Closed-form bounds for the undecapentaenyl radical in the Hubbard model

The molecule is C₁₁H₁₃, with the SMILES [CH2]C=CC=CC=CC=CC=C. Its 11 carbons, numbered in that order, have one π orbital each, and the 10 bonds are 1–2–…–11. The Hamiltonian is H = −t Σ hᵢⱼ + U Σ nᵢ↑nᵢ↓, where hᵢⱼ = Σσ (c†ᵢσ cⱼσ + h.c.) hops along a bond. Here t = 1 and U = 3, so energies are in units of t.

We bracket E₀, the lowest energy of this finite lattice model with 11 π electrons, from the bond graph and its spectrum. Working figures are rounded, while bounds come from interval arithmetic.

Bounds are rounded outwards (lower ones down, upper ones up), and working figures to the nearest. Gaps and percentages come from the printed bounds, and a percentage after “at least” is rounded down.

The graph is bipartite, with the six atoms 1, 3, 5, 7, 9 and 11 on one sublattice and five on the other, so by Lieb's theorem the ground state has spin 1/2. Its adjacency matrix A has one zero eigenvalue, and the others are ±x, where y = x² solves y⁵ − 10y⁴ + 36y³ − 56y² + 35y − 6 = 0. So x = 1.93185, 1.73205, 1.41421, 1 and 0.51764. Dropping the repulsion gives E₀ ≥ −2Σx ≥ −13.192.

At half filling the repulsion equals 1.5Σ(nᵢ − 1)². Give each atom all of its repulsion and half of each hop. Its d neighbours act as one orbital with hopping √d/2, so that star's lowest energy is 0.75 − √(0.5625 + d). With two of degree 1 and nine of degree 2, E₀ ≥ −2×0.5000 − 9×0.8508 = −8.6572.

Langer and Mattis's bound splits H − 8.25 by spin, into two copies of Tσ + 0.75Σsᵢ(nᵢσ − ½), where Tσ is one spin's hopping and sᵢ = 2nᵢ,−σ − 1 = ±1 is conserved. With s the diagonal matrix of those signs, each is at least −½tr√(A² + 0.5625 − 0.75(As + sA)). Changing sign on one sublattice reverses only the last term, so by concavity it can be dropped:
E₀ ≥ 8.25 − tr√(A² + 0.5625) ≈ 8.25 − 2(2.0723 + 1.8875 + 1.6008 + 1.2500 + 0.9113) − 0.75 = −7.9438, and the certified bound is E₀ ≥ −7.944.

Counting closed walks avoids the eigenvalues. From tr A² = 20, Jensen's inequality gives E₀ ≥ 8.25 − 11√(20/11 + 0.5625) ≥ −8.723. The graph has 10 bonds, nine two-bond paths and eight three-bond paths, so tr A⁴ = 2×10 + 4×9 = 56 and tr A⁶ = 2×10 + 12×9 + 6×8 = 176. The Gauss rule with these moments of y = x² has nodes at the roots of 9y² − 34y + 16, 0.551 and 3.227, with weights 5.791 and 5.209. It can only overestimate √(y + 0.5625), whose fourth derivative is negative, so E₀ ≥ −8.001, which recovers 93% of the 0.779 that Jensen lost.

For upper bounds, let the two spins fill the negative levels of −A with opposite staggered potentials ±Δ. At Δ = 1, with ω = √(x² + Δ²), each eigenvalue ±x contributes −x²/ω to the hopping energy and Δ/ω to the total staggered moment.

x | eigenvalues | ω | x²/ω | Δ/ω
1.93185 | 2 | 2.17533 | 1.71562 | 0.45970
1.73205 | 2 | 2.00000 | 1.50000 | 0.50000
1.41421 | 2 | 1.73205 | 1.15470 | 0.57735
1.00000 | 2 | 1.41421 | 0.70711 | 0.70711
0.51764 | 2 | 1.12603 | 0.23796 | 0.88808
0.00000 | 1 | 1.00000 | 0.00000 | 1.00000

The hopping energy is −10.63078, and the moment per atom is m = 0.660407. Each atom's double occupancy is (1 − mᵢ²)/4, and uneven moments only lower the total, so this spin-density wave's repulsion is at most 8.25(1 − m²) ≈ 4.65187, and E₀ ≤ −5.978. A self-consistent unrestricted determinant reaches −6.006, with |n↑ − n↓| = 0.78 (1, 11), 0.63 (3, 9), 0.62 (4, 5, 6, 7, 8) and 0.60 (2, 10) on the atoms in brackets.

A product of singlets puts the two-electron ground state on 2–3, 4–5, 6–7, 8–9 and 10–11 (1.5 − √6.25 = −1.0000 each), and leaves one electron on atom 1. The other five bonds average to zero, so E₀ ≤ −5.000.

With the unrestricted determinant, −7.944 ≤ E₀ ≤ −6.006, a gap of 32% of that state's binding energy from separate atoms. A Lanczos vector over 213,444 determinants reaches −7.089, so at least 55% of that gap is on the upper side. The ground state is also a trial state at any other U′, with energy E₀ + (U′ − 3)D, where D = Σ⟨nᵢ↑nᵢ↓⟩. Langer and Mattis's bound is −10.980 at U′ = 1 and −5.085 at U′ = 6.5, so (−5.085 + 7.089)/3.5 ≤ D ≤ (−7.089 + 10.980)/2. The mean double occupancy D/11 therefore lies between 0.052 and 0.177.